A lower bound worked in full for 1,2,4-trioxolane (C₂H₄O₃), (4e, 4o)

The model geometry is C2, with these bond lengths in Å: C1–O1, C2–O1 1.41; C1–O3, C2–O2 1.40; O2–O3 1.42; C1–H1, C2–H4 1.09; C1–H2, C2–H3 1.10. Angles: C2–O1–C1 105°, O3–C1–O1 106°, H1–C1–O1 111°, H2–C1–O1 109°. Dihedrals: H1–C1–O1–C2 −130°, H2–C1–O1–C2 107°, C2–O1–C1–O3 about −14°. H is the Coulomb Hamiltonian of 4 electrons in the 4 natural orbitals of a ¹A CASSCF/cc-pVDZ solution, with 18 inner orbitals (10 a, 8 b) kept full.

Orbitals (C2 labels; main atomic weights):
1 (a): σ(C1–H2, C2–H3); H2/H3 1s 44%, C 2p 42%
2 (b): σ(C1–H2, C2–H3); H2/H3 1s 45%, C 2p 40%
3 (a): σ*(C1–H2, C2–H3); H2/H3 1s 53%, C 2p 26%
4 (b): σ*(C1–H2, C2–H3); H2/H3 1s 52%, C 2p 26%

With E_pq = Σ_σ a†_pσ a_qσ, and leaving out the constant energy of the nuclei and inner orbitals, H = Σ h_pq E_pq + ½ Σ (pq|rs)(E_pq E_rs − δ_qr E_ps). The integrals below, rounded to whole millihartrees (mEh), define this finite model, whose lower bounds say nothing about the continuum. Those not related to them by permutation symmetry are zero.
h₁₁ = −1712, h₂₂ = −1678, h₃₃ = −825, h₄₄ = −813, h₁₃ = −52, h₂₄ = −44
(11|11) = 436, (22|22) = 434, (33|33) = 446, (44|44) = 444, (11|22) = 435, (11|33) = 427, (11|44) = 426, (22|33) = 426, (22|44) = 425, (33|44) = 445
(12|12) = 265, (13|13) = 88, (14|14) = 85, (23|23) = 86, (24|24) = 88, (34|34) = 276
(11|13) = 16, (11|24) = 15, (12|14) = −1, (12|23) = −10, (12|34) = 257, (13|22) = 13, (13|24) = 88, (13|33) = 11, (13|44) = 14, (14|23) = 85, (14|34) = −3, (22|24) = 12, (23|34) = −12, (24|33) = 9, (24|44) = 12

Enclose its lowest singlet energy E by a trial state and a certificate short enough to check.

Energy bounds are rounded outwards (lower ones down, upper ones up), and floors on eigenvalues and the certificate's constant are rounded down. Gaps come from the printed energies.

The determinant Φ with occupations |2200⟩ has E₀ = 2h₁₁ + 2h₂₂ + (11|11) + (22|22) + 4(11|22) − 2(12|12) = −4700. These orthogonal functions have its spin:
E₃₁E₄₂Φ, with squared norm 4 and coupling to Φ 4(13|24) − 2(14|23) = 182
E₃₂²Φ/2, with coupling to Φ (23|23) = 86, lies −2h₂₂ + 2h₃₃ − (22|22) + (33|33) − 4(11|22) + 4(11|33) + 2(12|12) − 2(13|13) = 2040 above it
E₄₁²Φ/2, with coupling to Φ (14|14) = 85
E₄₂²Φ/2, with coupling to Φ (24|24) = 88
E₃₁²Φ/2, with coupling to Φ (13|13) = 88
On Φ and these, H − E₀ has the lower triangle [0; 182, 8304; 86, −684, 2040; 85, −684, 0, 2120; 88, −162, 276, 265, 2064; 88, −162, 265, 276, 0, 2106]. The coefficients 1, −0.03, −0.04, −0.04, −0.03, −0.03 give E ≤ −4700 − 18.547/1.0086 ≤ −4718.38. Full CI, which is numerically exact, gives E ≤ −4733.643, so the correlation energy E₀ − E is 33.643 mEh.

On 4 electrons, H is a sum over pairs of K = (h + h′)/3 + v, where h and h′ act on the pair's two electrons and v is their repulsion. A singlet has on average 3 singlet and 3 triplet pairs. Each costs at least K's lowest eigenvalue for its spin (the D condition). The normalized pair 11 has 2×(−1712)/3 + 436 = −705.3, and 12 has (−1712 − 1678)/3 + 435 ± 265. Here are K's blocks, as rounded lower triangles, each with a floor on its eigenvalues that was proved by exact elimination.
Singlet 11, 13, 22, 24, 33, 44: [−705.3; −1.9, −330.7; 265.0, −14.1, −684.7; −1.4, 342.0, −3.8, −317.3; 88.0, −9.0, 86.0, −17.0, −104.0; 85.0, −4.2, 88.0, −3.8, 276.0, −98.0] ≥ −960.4
Singlet 12, 14, 23, 34: [−430.0; −0.7, −330.7; −14.3, 345.0, −322.3; 173.0, −6.3, −17.7, 175.0] ≥ −672.0
Triplet 12, 14, 23, 34: [−960.0; 1.3, −500.7; −5.7, 169.0, −494.3; 3.0, −0.3, −6.3, −377.0] ≥ −960.2
Triplet 13, 24: [−506.7; 172.0, −493.3] ≥ −672.2
So E ≥ −3×960.4 − 3×960.2 = −5761.8, a gap of 3056% of the correlation energy.

Holes give the Q condition. The full shell has the Fock elements F₁₁ = −1712 + 436 + 2×435 − 265 + 2×427 − 88 + 2×426 − 85 = 862, F₂₂ = −1678 + 434 + 2×435 − 265 + 2×426 − 86 + 2×425 − 88 = 889, F₃₃ = −825 + 446 + 2×427 − 88 + 2×426 − 86 + 2×445 − 276 = 1767, F₄₄ = −813 + 444 + 2×426 − 85 + 2×425 − 88 + 2×445 − 276 = 1774, F₁₃ = 42 and F₂₄ = 41, and the energy tr(h + F) = 264. Its 4 holes have −F for h and the same repulsion, and form 3 singlet and 3 triplet pairs.
Singlet 11, 13, 22, 24, 33, 44: [−138.7; 2.8, −361.3; 265.0, −14.1, −158.7; −1.4, 342.0, −2.4, −374.7; 88.0, −4.2, 86.0, −17.0, −732.0; 85.0, −4.2, 88.0, −2.4, 276.0, −738.7] ≥ −1011.7
Singlet 12, 14, 23, 34: [116.3; 0.3, −367.7; −11.0, 345.0, −373.3; 173.0, −3.0, −16.7, −459.3] ≥ −715.9
Triplet 12, 14, 23, 34: [−413.7; 2.3, −537.7; −9.0, 169.0, −545.3; 3.0, 3.0, −7.3, −1011.3] ≥ −1011.6
Triplet 13, 24: [−537.3; 172.0, −550.7] ≥ −716.2
So E ≥ 264 − 3×1011.7 − 3×1011.6 = −5805.9, a gap of 3187%.

Subtracting squares first does better. Let γ_pq = ⟨E_pq⟩ and Γ_pq,rs = Σ_στ ⟨a†_pσ a†_qτ a_sτ a_rσ⟩ = Γ_qp,sr = Γ_rs,pq in a real state, so that ⟨H⟩ = Σ h_pq γ_pq + ½ Σ (pr|qs) Γ_pq,rs. ‖B‖² is ⟨B†B⟩ summed over any spin components, and P†_pq = a†_p↑a†_q↓ + a†_q↑a†_p↓ (one term if p = q).
s₁ = ‖P†₁₂ + 0.1P†₃₄ − 0.03P†₂₃‖² = 2.0218 − γ₁₁ − 1.0009γ₂₂ − 0.0109γ₃₃ − 0.01γ₄₄ + 0.06γ₁₃ + 0.006γ₂₄ + Γ₁₂,₁₂ + Γ₁₂,₂₁ + 0.0009Γ₂₃,₂₃ + 0.0009Γ₂₃,₃₂ + 0.01Γ₃₄,₃₄ + 0.01Γ₃₄,₄₃ − 0.06Γ₁₂,₂₃ − 0.06Γ₁₂,₃₂ + 0.2Γ₁₂,₃₄ + 0.2Γ₁₂,₄₃ − 0.006Γ₂₃,₃₄ − 0.006Γ₂₃,₄₃
s₂ = ‖P†₂₂ + 0.93P†₁₁ + 0.1P†₃₃ + 0.09P†₄₄‖² = 1.883 − 0.8649γ₁₁ − γ₂₂ − 0.01γ₃₃ − 0.0081γ₄₄ + 0.43245Γ₁₁,₁₁ + 0.5Γ₂₂,₂₂ + 0.005Γ₃₃,₃₃ + 0.00405Γ₄₄,₄₄ + 0.93Γ₁₁,₂₂ + 0.093Γ₁₁,₃₃ + 0.0837Γ₁₁,₄₄ + 0.1Γ₂₂,₃₃ + 0.09Γ₂₂,₄₄ + 0.009Γ₃₃,₄₄
s₃ = ‖P†₁₃ − 0.58P†₂₂ − 0.47P†₁₁ + 0.41P†₂₄‖² = 2.8935 − 1.2209γ₁₁ − 0.5045γ₂₂ − γ₃₃ − 0.1681γ₄₄ + 0.94γ₁₃ + 0.4756γ₂₄ + 0.11045Γ₁₁,₁₁ + Γ₁₃,₁₃ + Γ₁₃,₃₁ + 0.1682Γ₂₂,₂₂ + 0.1681Γ₂₄,₂₄ + 0.1681Γ₂₄,₄₂ − 0.94Γ₁₁,₁₃ + 0.2726Γ₁₁,₂₂ − 0.3854Γ₁₁,₂₄ − 1.16Γ₁₃,₂₂ + 0.82Γ₁₃,₂₄ + 0.82Γ₁₃,₄₂ − 0.4756Γ₂₂,₂₄
s₄ = ‖P†₁₁ − 0.93P†₂₂ + 0.03P†₄₄ − 0.02P†₃₃‖² = 1.8662 − γ₁₁ − 0.8649γ₂₂ − 0.0004γ₃₃ − 0.0009γ₄₄ + 0.5Γ₁₁,₁₁ + 0.43245Γ₂₂,₂₂ + 0.0002Γ₃₃,₃₃ + 0.00045Γ₄₄,₄₄ − 0.93Γ₁₁,₂₂ − 0.02Γ₁₁,₃₃ + 0.03Γ₁₁,₄₄ + 0.0186Γ₂₂,₃₃ − 0.0279Γ₂₂,₄₄ − 0.0006Γ₃₃,₄₄
s₅ = ‖E₂₄ + 0.96E₁₃ + 0.1E₃₁ + 0.1E₄₂‖² = 0.01γ₁₁ + 0.01γ₂₂ + 0.9216γ₃₃ + γ₄₄ + 0.9316Γ₁₃,₃₁ + 1.01Γ₂₄,₄₂ + 0.192Γ₁₁,₃₃ + 0.392Γ₁₂,₃₄ + 1.94Γ₁₄,₃₂ + 0.2Γ₂₂,₄₄
s₆ = ‖E₁₄ + 0.92E₂₃ + 0.09E₃₂ + 0.09E₄₁‖² = 0.0081γ₁₁ + 0.0081γ₂₂ + 0.8464γ₃₃ + γ₄₄ + 1.0081Γ₁₄,₄₁ + 0.8545Γ₂₃,₃₂ + 0.18Γ₁₁,₄₄ + 0.3456Γ₁₂,₄₃ + 1.8562Γ₁₃,₄₂ + 0.1656Γ₂₂,₃₃
s₇ = ‖P†₁₁ + 0.65P†₂₄ + 0.14P†₁₃ − 0.1P†₂₂‖² = 1.8942 − 1.0196γ₁₁ − 0.4325γ₂₂ − 0.0196γ₃₃ − 0.4225γ₄₄ − 0.28γ₁₃ + 0.13γ₂₄ + 0.5Γ₁₁,₁₁ + 0.0196Γ₁₃,₁₃ + 0.0196Γ₁₃,₃₁ + 0.005Γ₂₂,₂₂ + 0.4225Γ₂₄,₂₄ + 0.4225Γ₂₄,₄₂ + 0.28Γ₁₁,₁₃ − 0.1Γ₁₁,₂₂ + 1.3Γ₁₁,₂₄ − 0.028Γ₁₃,₂₂ + 0.182Γ₁₃,₂₄ + 0.182Γ₁₃,₄₂ − 0.13Γ₂₂,₂₄

In ⟨H⟩ − 268.3s₁ − 282.5s₂ − 16s₃ − 5.1s₄ − 174.6s₅ − 181s₆ − 2s₇, these coefficients change:
constant: −2.0218×268.3 − 1.883×282.5 − 2.8935×16 − 1.8662×5.1 − 1.8942×2 ≥ −1134
γ₁₁: −1712 + 268.3 + 0.8649×282.5 + 1.2209×16 + 5.1 − 0.01×174.6 − 0.0081×181 + 1.0196×2 ≈ −1175.9
γ₂₂: −1678 + 1.0009×268.3 + 282.5 + 0.5045×16 + 0.8649×5.1 − 0.01×174.6 − 0.0081×181 + 0.4325×2 ≈ −1116.82
γ₃₃: −825 + 0.0109×268.3 + 0.01×282.5 + 16 + 0.0004×5.1 − 0.9216×174.6 − 0.8464×181 + 0.0196×2 ≈ −1117.32
γ₄₄: −813 + 0.01×268.3 + 0.0081×282.5 + 0.1681×16 + 0.0009×5.1 − 174.6 − 181 + 0.4225×2 ≈ −1160.09
γ₁₃: −104 − 0.06×268.3 − 0.94×16 + 0.28×2 ≈ −134.58
γ₂₄: −88 − 0.006×268.3 − 0.4756×16 − 0.13×2 ≈ −97.48
Γ₁₁,₁₁: 218 − 0.43245×282.5 − 0.11045×16 − 0.5×5.1 − 0.5×2 ≈ 90.52
Γ₁₂,₁₂: 435 − 268.3 = 166.7
Γ₁₂,₂₁: 265 − 268.3 = −3.3
Γ₁₃,₁₃: 427 − 16 − 0.0196×2 ≈ 410.96
Γ₁₃,₃₁: 88 − 16 − 0.9316×174.6 − 0.0196×2 ≈ −90.7
Γ₁₄,₄₁: 85 − 1.0081×181 ≈ −97.47
Γ₂₂,₂₂: 217 − 0.5×282.5 − 0.1682×16 − 0.43245×5.1 − 0.005×2 ≈ 70.84
Γ₂₃,₂₃: 426 − 0.0009×268.3 ≈ 425.76
Γ₂₃,₃₂: 86 − 0.0009×268.3 − 0.8545×181 ≈ −68.91
Γ₂₄,₂₄: 425 − 0.1681×16 − 0.4225×2 ≈ 421.47
Γ₂₄,₄₂: 88 − 0.1681×16 − 1.01×174.6 − 0.4225×2 ≈ −91.88
Γ₃₃,₃₃: 223 − 0.005×282.5 − 0.0002×5.1 ≈ 221.59
Γ₃₄,₃₄: 445 − 0.01×268.3 ≈ 442.32
Γ₃₄,₄₃: 276 − 0.01×268.3 ≈ 273.32
Γ₄₄,₄₄: 222 − 0.00405×282.5 − 0.00045×5.1 ≈ 220.85
Γ₁₁,₁₃: 32 + 0.94×16 − 0.28×2 = 46.48
Γ₁₁,₂₂: 265 − 0.93×282.5 − 0.2726×16 + 0.93×5.1 + 0.1×2 ≈ 2.86
Γ₁₁,₂₄: −2 + 0.3854×16 − 1.3×2 ≈ 1.57
Γ₁₁,₃₃: 88 − 0.093×282.5 + 0.02×5.1 − 0.192×174.6 ≈ 28.31
Γ₁₁,₄₄: 85 − 0.0837×282.5 − 0.03×5.1 − 0.18×181 ≈ 28.62
Γ₁₂,₂₃: −20 + 0.06×268.3 ≈ −3.9
Γ₁₂,₃₂: 26 + 0.06×268.3 ≈ 42.1
Γ₁₂,₃₄: 176 − 0.2×268.3 − 0.392×174.6 ≈ 53.9
Γ₁₂,₄₃: 170 − 0.2×268.3 − 0.3456×181 ≈ 53.79
Γ₁₃,₂₂: −20 + 1.16×16 + 0.028×2 ≈ −1.38
Γ₁₃,₂₄: 514 − 0.82×16 − 0.182×2 ≈ 500.52
Γ₁₃,₄₂: 170 − 0.82×16 − 1.8562×181 − 0.182×2 ≈ −179.46
Γ₁₄,₃₂: 176 − 1.94×174.6 ≈ −162.72
Γ₂₂,₂₄: 24 + 0.4756×16 + 0.13×2 ≈ 31.87
Γ₂₂,₃₃: 86 − 0.1×282.5 − 0.0186×5.1 − 0.1656×181 ≈ 27.68
Γ₂₂,₄₄: 88 − 0.09×282.5 + 0.0279×5.1 − 0.2×174.6 ≈ 27.8
Γ₂₃,₃₄: −24 + 0.006×268.3 ≈ −22.39
Γ₂₃,₄₃: 18 + 0.006×268.3 ≈ 19.61
Γ₃₃,₄₄: 276 − 0.009×282.5 + 0.0006×5.1 ≈ 273.46
Sharing each, unrounded, among its equal moments gives new integrals, and a new K.
Singlet 11, 13, 22, 24, 33, 44: [−602.90; 1.15, −444.14; 2.86, −0.98, −602.86; 1.11, 160.53, −0.44, −429.39; 28.31, −16.16, 27.68, −16.97, −301.71; 28.62, −4.24, 27.80, −6.01, 273.46, −331.69] ≥ −605.92
Singlet 12, 14, 23, 34: [−600.84; −2.25, −450.13; −3.33, 175.64, −387.86; 53.84, −11.43, −17.64, −43.50] ≥ −606.02
Triplet 12, 14, 23, 34: [−594.24; −0.25, −255.20; −0.57, 338.36, −250.05; 0.06, −5.43, −4.75, −590.14] ≥ −594.27
Triplet 13, 24: [−262.75; 339.99, −245.62] ≥ −594.29
So E ≥ −1134 − 3×606.02 − 3×594.29 = −4734.93, a gap of 3.8%, and with the short trial state −4734.93 ≤ E ≤ −4718.38.

What each square buys, with the weights optimized afresh each time:
square | E ≥ with those up to it | E ≥ with all but it
s₁ | −5252 | −5252
s₂ | −4757.1 | −5203
s₃ | −4748.4 | −4745.2
s₄ | −4741.8 | −4734.6
s₅ | −4740.5 | −4741.8
s₆ | −4734.8 | −4740.5
s₇ | −4734.4 | −4734.8

A semidefinite program over all squares of aa, a†a† and a†a (DQG) certifies −4733.646 (a gap of 0.0089%, in 0.02 s). Adding T1 and T2′, the sums of two squares of cubic operators whose three-electron terms cancel, gives −4733.644 (exact but for rounding).